Bounds on the magnetization curve of the spin-1/2 Heisenberg antiferromagnet on a bond-depleted simple cubic lattice, J = (3/4, 1, 2/3)

Spins 1/2 sit on an infinite simple cubic lattice with 4/9 of its bonds removed. Its 3D cell has six sites (A1 to A4, B1, B2), and A3(1,0,0) is A3 shifted by (1,0,0) cells. Each cell's ten bonds form three symmetry classes:
class 1, J₁ = 3/4: A1–A3, A1–A3(1,0,0), A2–A4, A2–A4(1,0,0) (making chains)
class 2, J₂ = 1: A1–B2, A2–B1, A3–B1(−1,0,−1), A4–B2(0,1,1) (making three-site paths)
class 3, J₃ = 2/3: A1–A2, A3–A4 (making dimers)
H = Σ J Sᵢ·Sⱼ − h Σ Sᶻᵢ counts each bond once, with ħ = 1. Bound the ground-state energy per site e at every h ≥ 0, and the field h* at which all spins become polarized.

Decimal bounds and ranges are rounded outwards (lower ends down, upper ends up). Gaps and the trial energy's size come from the rounded bounds.

Let c₁, c₂, c₃ be the mean of ⟨S·S⟩ over each class, and m that of ⟨Sᶻ⟩, which by site letter is m = (2/3)m(A) + (1/3)m(B). Then e = (1/2)c₁ + (2/3)c₂ + (2/9)c₃ − hm. A piece with total spin T has Tᶻ ≤ T, so any rising line under its levels, plotted against T, is an operator inequality in Tᶻ. Averaged over the piece's symmetry copies, it holds for these means in any state. S₁, S₂, … are a piece's spins as listed, and a sum of spins shares its letter with its quantum number.

The bond A1–A3 has levels −3/4, 1/4 at T = 0, 1, so c₁ ≥ max[−3/4, 2m(A) − 3/4].
The bond A1–B2 likewise gives c₂ ≥ max[−3/4, m(A) + m(B) − 3/4].
The bond A1–A2 likewise gives c₃ ≥ max[−3/4, 2m(A) − 3/4].
(a) On the four-arm star {A1, A2, A3, B2, A3(1,0,0)}, K = S₂+S₃+S₄+S₅ and T = S₁+K give S₁·K = (1/2)T(T+1) − (1/2)K(K+1) − 3/8. Its lowest level for each T is −1, −3/2, 1 at T = 1/2, 3/2, 5/2, and Tᶻ averages to 4m(A) + m(B). So
  2c₁ + c₂ + c₃ ≥ max[−3/2, 10m(A) + (5/2)m(B) − 21/4].
(b) On the two-arm star {B1, A2, A3(1,0,1)}, K = S₂+S₃ and T = S₁+K give S₁·K = (1/2)T(T+1) − (1/2)K(K+1) − 3/8. Its lowest level for each T is −1, 1/2 at T = 1/2, 3/2, and Tᶻ averages to 2m(A) + m(B). So
  2c₂ ≥ max[−1, 3m(A) + (3/2)m(B) − 7/4].
(c) On the square {A1, A4, A2, A3} (opposite corners first), K = S₁+S₂, L = S₃+S₄ and T = K+L give K·L = (1/2)T(T+1) − (1/2)L(L+1) − (1/2)K(K+1). Its lowest level for each T is −2, −1, 1 at T = 0, 1, 2, and Tᶻ averages to 4m(A). So
  2c₁ + 2c₃ ≥ max[−2, 4m(A) − 2, 8m(A) − 3].

Minimizing e under these, with c₁ ≤ 1/4, c₂ ≤ 1/4, c₃ ≤ 1/4, |m(A)| ≤ 1/2 and |m(B)| ≤ 1/2, gives a broken line:
h | optimal c₁, c₂, c₃ | optimal m(A), m(B) | e ≥
0 to 1/3 | −5/8, −1/2, 1/4 | 1/16, 3/16 | −85/144 − (5/48)h
1/3 to 5/3 | −3/8, −1/2, −1/4 | 3/16, 1/16 | −83/144 − (7/48)h
5/3 to 5/2 | −11/20, −3/20, −1/4 | 1/10, 1/2 | −31/72 − (7/30)h
5/2 to 19/6 | −1/4, 0, −1/4 | 1/4, 1/2 | −13/72 − (1/3)h
above 19/6 | 1/4, 1/4, 1/4 | 1/2, 1/2 | 25/72 − (1/2)h
As e is concave in h, and its slope is at least −1/2, only the corners need proof, each by a positive combination of the inequalities:
  h = 0: e = (1/36)(−c₃) + (1/4)(2c₁ + c₂ + c₃) + (5/12)c₂ ≥ −1/144 − 3/8 − 5/24 = −85/144
  h = 1/3: e = (1/18)(c₁ − 2m(A)) + (1/9)(c₂ − m(A) − m(B)) + (2/9)(2c₁ + c₂ + c₃) + (1/3)c₂ ≥ −1/24 − 1/12 − 1/3 − 1/6 = −5/8
  h = 5/3: e = (1/6)(c₁ − 2m(A)) + (5/9)(c₂ − m(A) − m(B)) + (1/9)(2c₁ + c₂ + c₃) + (1/9)(c₁ + c₃ − 2m(A)) ≥ −1/8 − 5/12 − 1/6 − 1/9 = −59/72
  h = 5/2: e = (1/6)(−m(B)) + (5/18)(c₁ − 2m(A)) + (2/3)(c₂ − m(A) − m(B)) + (2/9)(c₁ + c₃ − 2m(A)) ≥ −1/12 − 5/24 − 1/2 − 2/9 = −73/72
  h = 19/6: e = (7/18)(−m(B)) + (1/2)(c₁ − 2m(A)) + (2/3)(c₂ − m(A) − m(B)) + (2/9)(c₃ − 2m(A)) ≥ −7/36 − 3/8 − 1/2 − 1/6 = −89/72

Trial states give upper bounds. In the cone state the spins have azimuth 0° at A1, 180° at A2, 180° at A3, 0° at A4, 0° at B1, 180° at B2 in every cell, and one polar angle θ. So e ≤ −(25/72) sin²θ + (25/72) cos²θ − (1/2)h cos θ, which is least at cos θ = (9/25)h, up to 1.
State 1 has A1, A4 and B1 down and the rest up: c₁ = −1/4, c₂ = −1/4, c₃ = −1/4 and m = 0, so e ≤ −25/72.
State 2 has all spins up: c₁ = 1/4, c₂ = 1/4, c₃ = 1/4 and m = 1/2, so e ≤ 25/72 − (1/2)h.

The pieces are added one at a time below. Gaps are relative to 0.347, the size of the trial energy at h = 0. The last column is what the inequalities allow once e is at most the trial energy, before that is rounded.
h | e ≥ from bonds | with (a) | with (b) | with (c) | e ≤ | gap | m over its saturated value
0 | −1.042 | −0.695 | −0.591 | −0.591 | −0.347 (state 1) | 70% | ≤ 0.54
0.5 | −1.042 | −0.723 | −0.651 | −0.650 | −0.369 (cone) | 81% | ≤ 0.65
1 | −1.042 | −0.764 | −0.727 | −0.723 | −0.437 (cone) | 82% | ≤ 0.74
1.5 | −1.042 | −0.806 | −0.804 | −0.796 | −0.549 (cone) | 71% | ≤ 0.83
2 | −1.042 | −0.931 | −0.931 | −0.898 | −0.707 (cone) | 55% | 0.11 to 0.91
2.5 | −1.125 | −1.062 | −1.062 | −1.014 | −0.909 (cone) | 30% | 0.26 to 0.98
3 | −1.209 | −1.193 | −1.193 | −1.181 | −1.152 (state 2) | 8.4% | 0.55 to 1.00

Above h = 19/6 the lower bound equals the polarized state's energy, so h* ≤ 19/6. The cone is lower than that state up to h = 25/9. Small tilts εu, with u = −2, 2, 2, −2, −1, 1 on A1, A2, A3, A4, B1, B2, do better. As Σ(uᵢ − uⱼ)² is 64, 36 and 32 by class, they change a cell's energy by ε²/2 times hΣSᵢuᵢ² − ΣJSᵢSⱼ(uᵢ − uⱼ)² = 9h − 79/3, which is negative for h < 79/27. So 2.925 ≤ h* ≤ 3.167.